Orientation of 1-fluoropropyne in 40 kV/cm and 15 GW/cm²

Treat 1-fluoropropyne (SMILES CC#CF) as a rigid symmetric top with B = 3.432 GHz. A static field of 40 kV/cm acts on its dipole of 1.47 D, and a nonresonant laser of 15 GW/cm², polarized along that field, acts on its polarizability anisotropy of 3.6 Å³ (B3LYP/def2-SVPD). The coupling is 0.5034 GHz per D·kV/cm and 0.3163 GHz per Å³·GW/cm². In units of B, rounded, with constants dropped and nuclear spin ignored,

H = J² − 8.62 cos θ − 4.98 cos²θ,

where θ is the angle between axis and field. The angular momentum J has projection M = 0 on the field and K = 1 on the axis. Bound the lowest energy E in this sector, and its ⟨cos θ⟩. All claims are about this model, not about experiment.

Bounds, including derived ones and the tabulated min U and max U, are rounded outwards (lower ones down, upper ones up). Slacks come from the printed numbers.

Put c = cos θ and write the state's θ dependence as (1 − c²)^(1/2)f(c). Then H takes f to −(1 − c²)f″ + 4cf′ + (2 − 8.62c − 4.98c²)f. Dropping the derivatives gives E ≥ −11.60, from c = 1. The field-free state f = 1 has ⟨c⟩ = 0 and ⟨c²⟩ = 0.2, so E ≤ 1.004.

For f = exp(∫W dc) the local energy is

U = 2 − 8.62c − 4.98c² + 4cW − (1 − c²)(W′ + W²),

and Barta's inequalities put E between its least and greatest values on [−1, 1]. The least is concave in W, so finding a good polynomial W is a convex problem.

W = 2.155 gives U ≈ −2.644 − 0.336c², with minima −2.980 at c = ±1.

W = 2.16 + 0.048c gives U ≈ −2.7136 − 0.18736c − 0.0767c² + 0.20736c³ + 0.0023c⁴, with minima −2.8080 at c = −1 and −2.8108 at c = 0.68.

W = 2.17408 + 0.04614c − 0.0191c² gives U ≈ −2.772764 − 0.086104c + 0.058245c² + 0.087787c³ − 0.081286c⁴ − 0.001763c⁵ + 0.000365c⁶, with minima −2.79536 at c = −1, −2.79545 at c = 0.52 and −2.79552 at c = 1.

In the table, Ritz's upper bound uses a polynomial f of one degree more than W. Degree 25 gives E ≤ −2.79205985, which is 3.80 below the field-free state's energy. Slack is the distance from min U up to that bound, relative to 3.80. The moments are those of the dual optimum, an uncertified distribution on the lowest points of U.

degree of W | min U | slack | max U | Ritz | ⟨c⟩ | ⟨c²⟩ | time
0 | −2.98 | 4.9% | −2.64 | −1.6 | 0.000 | 1.000 | 30 ms
1 | −2.811 | 0.50% | −2.66 | −2.58 | 0.551 | 0.498 | 40 ms
2 | −2.7956 | 0.093% | −2.729 | −2.770 | 0.600 | 0.453 | 70 ms
3 | −2.79250 | 0.012% | −2.767 | −2.7906 | 0.609 | 0.444 | 90 ms
5 | −2.792073 | 0.00035% | −2.7890 | −2.7920579 | 0.611 | 0.443 | 100 ms
7 | −2.79206018 | 8.7×10⁻⁶% | −2.79185 | −2.79205985 | 0.611 | 0.443 | 200 ms

The state of degree 25 has ⟨c⟩ = 0.611 and ⟨c²⟩ = 0.443. Altogether −2.79206018 ≤ E ≤ −2.79205985, or about −9.582 GHz for 1-fluoropropyne. Barta's lower bound is closer than Ritz's upper one at degree 0, 1, 2 and 3. The constant W = 8.62/4 would make U flat, and the bound exact, if the cos²θ coupling were W² ≈ 4.64 in place of 4.98.

E is concave in the coupling x = 8.62 of cos θ, with slope −⟨cos θ⟩. Lower bounds on either side (each from its own W), with the Ritz bound at x (rounded up), therefore enclose the slope. W of degree 0 gives E ≥ −3.2 at x = −1.38 and E ≥ −9.7 at 18.62, so (−3.2 + 2.7)/10 ≤ ⟨cos θ⟩ ≤ (−2.7 + 9.7)/10, or −0.05 ≤ ⟨cos θ⟩ ≤ 0.70. W of degree 1 gives E ≥ −2.27 at x = 7.62 and E ≥ −3.42 at 9.62, so (−2.27 + 2.79)/1 ≤ ⟨cos θ⟩ ≤ (−2.79 + 3.42)/1, or 0.52 ≤ ⟨cos θ⟩ ≤ 0.63. W of degree 7 gives E ≥ −2.785954 at x = 8.61 and E ≥ −2.7981682 at 8.63, so (−2.785954 + 2.7920598)/0.01 ≤ ⟨cos θ⟩ ≤ (−2.7920598 + 2.7981682)/0.01, or 0.61058 ≤ ⟨cos θ⟩ ≤ 0.61084. The mean dipole of 1-fluoropropyne along the field is between 0.89755 and 0.89794 D.

Gaps and ratios use the printed bounds unless stated. Intermediate decimals and uncertified values are each rounded from full precision. The final lower bound is the table's at degree 7.